27 free fermions in a polyomino of 13 squares

· A · · ·
· B · · ·
C D E · F
G H I J K
L M · · ·

A to M are unit squares. Spinless fermions fill the lowest 27 levels λₙ of the continuum −∇² in their union, which has hard walls. Bound each level and the total energy. Do these levels obey Pólya's conjecture?

Bounds are rounded outwards (lower ones down, upper ones up), and the levels' ratios to Pólya's bound are rounded down. Gaps and percentages come from the printed bounds.

With area 13, the Li–Yau bound on the sum is 2π×27²/13 ≥ 352.3. Cutting the region into rectangles, and freeing each side that isn't entirely wall, lowers every level. A rectangle's levels are π² times the sum of (half-waves/length)² along x and y:

piece | size | hard on | levels/π²
AB | 1×2 | left, right, top | 1 + (1/4)² = 17/16; 1 + (3/4)² = 25/16; 1 + (5/4)² = 41/16; too high: 1 + (7/4)² = 65/16
CDGHLM | 2×3 | left, bottom | (1/4)² + (1/6)² = 13/144; (1/4)² + (1/2)² = 5/16; (3/4)² + (1/6)² = 85/144; (1/4)² + (5/6)² = 109/144; (3/4)² + (1/2)² = 13/16; (3/4)² + (5/6)² = 181/144; (1/4)² + (7/6)² = 205/144; (5/4)² + (1/6)² = 229/144; (5/4)² + (1/2)² = 29/16; (3/4)² + (7/6)² = 277/144; (5/4)² + (5/6)² = 325/144; (1/4)² + (3/2)² = 37/16; (3/4)² + (3/2)² = 45/16; too high: (5/4)² + (7/6)² = 421/144
E | 1×1 | right, top | (1/2)² + (1/2)² = 1/2; (1/2)² + (3/2)² = 5/2; (3/2)² + (1/2)² = 5/2; too high: (3/2)² + (3/2)² = 9/2
F | 1×1 | left, right, top | 1 + (1/2)² = 5/4; too high: 1 + (3/2)² = 13/4
IJK | 3×1 | right, bottom | (1/6)² + (1/2)² = 5/18; (1/2)² + (1/2)² = 1/2; (5/6)² + (1/2)² = 17/18; (7/6)² + (1/2)² = 29/18; (1/6)² + (3/2)² = 41/18; (1/2)² + (3/2)² = 5/2; (3/2)² + (1/2)² = 5/2; too high: (5/6)² + (3/2)² = 53/18

Hard partitions raise every level:

piece | size | levels/π²
AB | 1×2 | 1 + (1/2)² = 5/4; 1 + 1 = 2; 1 + (3/2)² = 13/4; 2² + (1/2)² = 17/4; too high: 1 + 2² = 5
CDGHLM | 2×3 | (1/2)² + (1/3)² = 13/36; (1/2)² + (2/3)² = 25/36; 1 + (1/3)² = 10/9; (1/2)² + 1 = 5/4; 1 + (2/3)² = 13/9; 1 + 1 = 2; (1/2)² + (4/3)² = 73/36; (3/2)² + (1/3)² = 85/36; (3/2)² + (2/3)² = 97/36; 1 + (4/3)² = 25/9; (1/2)² + (5/3)² = 109/36; (3/2)² + 1 = 13/4; 1 + (5/3)² = 34/9; (3/2)² + (4/3)² = 145/36; 2² + (1/3)² = 37/9; (1/2)² + 2² = 17/4; too high: 2² + (2/3)² = 40/9
E, F | 1×1 | 1 + 1 = 2; too high: 1 + 2² = 5
IJK | 3×1 | (1/3)² + 1 = 10/9; (2/3)² + 1 = 13/9; 1 + 1 = 2; (4/3)² + 1 = 25/9; (5/3)² + 1 = 34/9; (1/3)² + 2² = 37/9; too high: (2/3)² + 2² = 40/9

Crouzeix–Raviart levels μₙ on triangles of diameter at most h give 1/λₙ ≤ 1/μₙ + (0.1893h)² (Liu). This proves λ₂₉ ≥ 38.5, which lets the Lehmann–Goerisch method turn 28 piecewise polynomial Ritz functions into lower bounds. Level by level, there are four lower bounds and two upper ones:

n | ≥ cut | ≥ enclosing 5×5 box | ≥ Liu | ≥ Lehmann | ≤ Ritz | ≤ partitioned
1 | 0.89 | 0.78 | 2.54 | 2.5591 | 2.5592 | 3.57
2 | 2.74 | 1.97 | 5.25 | 5.2742 | 5.2743 | 6.86
3 | 3.08 | 1.97 | 6.68 | 6.7294 | 6.7295 | 10.97
4 | 4.93 | 3.15 | 9.19 | 9.2726 | 9.2727 | 10.97
5 | 4.93 | 3.94 | 9.49 | 9.5766 | 9.5768 | 12.34
6 | 5.82 | 3.94 | 10.39 | 10.4665 | 10.4666 | 12.34
7 | 7.47 | 5.13 | 11.68 | 11.7558 | 11.7559 | 14.26
8 | 8.01 | 5.13 | 12.37 | 12.4522 | 12.4523 | 14.26
9 | 9.32 | 6.71 | 13.82 | 13.9081 | 13.9082 | 19.74
10 | 10.48 | 6.71 | 14.93 | 15.0229 | 15.0230 | 19.74
11 | 12.33 | 7.10 | 15.48 | 15.5997 | 15.5998 | 19.74
12 | 12.40 | 7.89 | 17.03 | 17.1738 | 17.1740 | 19.74
13 | 14.05 | 7.89 | 19.32 | 19.5030 | 19.5032 | 19.74
14 | 15.42 | 9.86 | 19.42 | 19.5935 | 19.5936 | 20.02
15 | 15.69 | 9.86 | 19.60 | 19.7392 | 19.7393 | 23.31
16 | 15.90 | 10.26 | 22.72 | 22.9783 | 22.9785 | 26.60
17 | 17.88 | 10.26 | 23.34 | 23.5799 | 23.5801 | 27.42
18 | 18.98 | 11.44 | 24.31 | 24.5888 | 24.5890 | 27.42
19 | 22.27 | 11.44 | 26.18 | 26.5209 | 26.5212 | 29.89
20 | 22.48 | 12.63 | 27.80 | 28.1407 | 28.1411 | 32.08
21 | 22.82 | 13.42 | 28.59 | 28.9229 | 28.9235 | 32.08
22 | 24.67 | 13.42 | 29.50 | 29.8763 | 29.8769 | 37.29
23 | 24.67 | 14.60 | 29.93 | 30.3315 | 30.3322 | 37.29
24 | 24.67 | 14.60 | 30.79 | 31.2560 | 31.2569 | 39.76
25 | 24.67 | 15.79 | 33.43 | 33.9444 | 33.9468 | 40.58
26 | 25.29 | 15.79 | 34.56 | 35.0921 | 35.0961 | 40.58
27 | 27.75 | 16.18 | 35.43 | 36.0041 | 36.0104 | 41.95

Below, bracketing sums the cut and partitioned columns, and the finer Liu row and the last row sum theirs. The other rows are separate runs. Rows with a polynomial degree use Lehmann–Goerisch and Ritz, on meshes that are plain or graded towards the re-entrant corners. Liu's totals are compared with the last upper bound.

method | size | total ≥ | total ≤ | gap/upper | time
bracketing | 5 and 5 pieces | 399 | 641 | 38% | –
Liu, h = 0.35 | 580 edges | 462.6 | – | 14% | 0.1 s
Liu, h = 0.088 | 9808 edges | 533.7 | – | 1.1% | 2.3 s
degree 2 | 165 functions | no bound, as Ritz value 28 is 40.39 | 572.3 | – | 20 ms
degree 3 | 403 functions | 515 | 543 | 5.2% | 70 ms
degree 3, graded | 913 functions | 526 | 542 | 3.0% | 0.2 s
degree 5, graded | 4091 functions | 539.862 | 539.882 | 0.0037% | 0.7 s

Pólya's λₙ ≥ 4πn/13 holds for all 27: in order, the levels are at least 2.64, 2.72, 2.32, 2.39, 1.98, 1.80, 1.73, 1.61, 1.59, 1.55, 1.46, 1.48, 1.55, 1.44, 1.36, 1.48, 1.43, 1.41, 1.44, 1.45, 1.42, 1.40, 1.36, 1.34, 1.40, 1.39, 1.37 times as high. Summed, it would give 365.3, or 68% of the last upper bound.